Bounds on the spin states of a dimer of corner-sharing t₂g ions with nine electrons

The cluster has six orbitals and nine electrons, with model parameters in eV:
- ion A: orbitals xz, yz and xy at ε = 0; U = 4, J = 0.8
- ion B: orbitals xz, yz and xy at ε = −1; U = 4, J = 0.8
Each atom has Σ εᵢnᵢ + U Σ nᵢ↑nᵢ↓, plus Kanamori's (U − 5J/2)nᵢnⱼ − 2J Sᵢ·Sⱼ + J(c†ᵢ↑c†ᵢ↓cⱼ↓cⱼ↑ + h.c.) for each pair of its orbitals. The hopping −t Σσ (c†ᵢσ cⱼσ + h.c.) has t = 0.4 for A(xz)–B(xz) and A(yz)–B(yz).

E(S) is this finite model's lowest energy with total spin S, measured from 32.6 eV, the rounded minimum without hopping. Which spin is lowest, and how much of the Hilbert space does a proof need?

Bounds are rounded outwards (lower ones down, upper ones up, after a tiny safety margin that can shift even round values). Unless stated otherwise, differences and percentages come from the printed numbers, and those marked ≤ are rounded up.

Write n(s) for an atom with n electrons and spin s. The atomic multiplets used below are
- A: 3(3/2) at 4.8; 3(1/2) at 7.2 and 8.8; 4(1) at 13.6; 4(0) at 15.2 and 17.6; 5(1/2) at 24; 6(0) at 36
- B: 3(1/2) at 4.2 and 5.8; 4(1) at 9.6; 4(0) at 11.2 and 13.6; 5(1/2) at 19; 6(0) at 30

Sort the states of spin S into classes by the multiplet on each atom. If a state's parts have lengths xₖ, then ⟨H⟩ ≥ Σ fₖxₖ² − 2Σ τₖₗxₖxₗ, where fₖ is class k's atomic energy and τₖₗ, for l < k, is the norm of the hopping between two classes. So this comparison matrix's lowest eigenvalue bounds E(S) from below. H also conserves the parity of the electron count in each of {A(xz), B(xz)}, {A(yz), B(yz)}, A(xy) and B(xy), so each parity sector can have its own matrix, and E(S) is at least the least of their bounds. Numerically a lowest state lies in (odd, even, even, even) for S = 1/2 and (odd, odd, odd, even) for S = 3/2. There the matrix has 10 classes for S = 1/2 and three classes for S = 3/2.

class | A B | f | τ to earlier rows, S = 1/2 | τ to earlier rows, S = 3/2 | x² at the bound, S = 3/2 | true weight
1 | 4(1) 5(1/2) | 0 | – | – | 0.818 | 0.818
2 | 5(1/2) 4(1) | 1 | 0.200 to 1 | 0.566 to 1 | 0.142 | 0.142
3 | 4(0) 5(1/2) | 1.6 | 0.529 to 2 | no such state | – | –
4 | 3(3/2) 6(0) | 2.2 | no such state | 0.566 to 1 | 0.040 | 0.040
5 | 5(1/2) 4(0) | 2.6 | 0.529 to 1, 0.400 to 3 | no such state | – | –
6 | 4(0) 5(1/2) | 4 | 0.283 to 2, 0.249 to 5 | no such state | – | –
7 | 3(1/2) 6(0) | 4.6 | 0.346 to 1, 0.447 to 3 | no such state | – | –
8 | 5(1/2) 4(0) | 5 | 0.283 to 1, 0.249 to 3, 0.133 to 6 | no such state | – | –
9 | 3(1/2) 6(0) | 6.2 | 0.346 to 1, 0.306 to 3, 0.327 to 6 | no such state | – | –
10 | 6(0) 3(1/2) | 7.6 | 0.346 to 2, 0.447 to 5 | no such state | – | –
11 | 6(0) 3(1/2) | 9.2 | 0.346 to 2, 0.306 to 5, 0.327 to 8 | no such state | – | –

With their entries unrounded, the matrices' lowest eigenvalues are at least −0.2355 and −0.3603. Next, keep all states below a cut in f. Alone they give an upper bound. Keeping their coupling to the rest, whose own block is replaced by floors from its comparison matrix, gives a lower bound. For S = 3/2 the cuts keep 9, 19 and 20 of 20 states. The last row is a verified diagonalization, and the others took 0.07 s in all.

method | E(1/2) | E(3/2)
classes by charge alone | ≥ −0.529 | ≥ −0.369
classes by multiplet | ≥ −0.341 | ≥ −0.369
classes by multiplet and parity | ≥ −0.236 | ≥ −0.361
cut at 1 eV | [−0.236, 0.001] | [−0.361, 0.001]
cut at 3 eV | [−0.216, −0.156] | [−0.361, −0.360]
cut at 6 eV | [−0.216, −0.190] | [−0.361, −0.360]
all states | [−0.2152, −0.2151] | [−0.3603, −0.3602]

For S = 3/2 the multiplet bound in the sector shown is tight to 10⁻⁶ eV before rounding. The ground state is a quartet, and the doublet is 145.0 to 145.2 meV higher. Given its upper bound, the rows down to classes by multiplet already exclude the other spin shown.

With every hopping scaled, the bound by multiplet and parity and a numerical eigenvector give these brackets.

factor | E(1/2) | E(3/2) | width/|E(3/2)|
0.25 | [−0.01407, −0.01310] | [−0.02843, −0.02842] | ≤0.04%
0.5 | [−0.0566, −0.0527] | [−0.10695, −0.10694] | ≤0.01%
1.5 | [−0.568, −0.488] | [−0.67894, −0.67893] | ≤0.01%
2 | [−1.026, −0.853] | [−1.02779, −1.02778] | ≤0.01%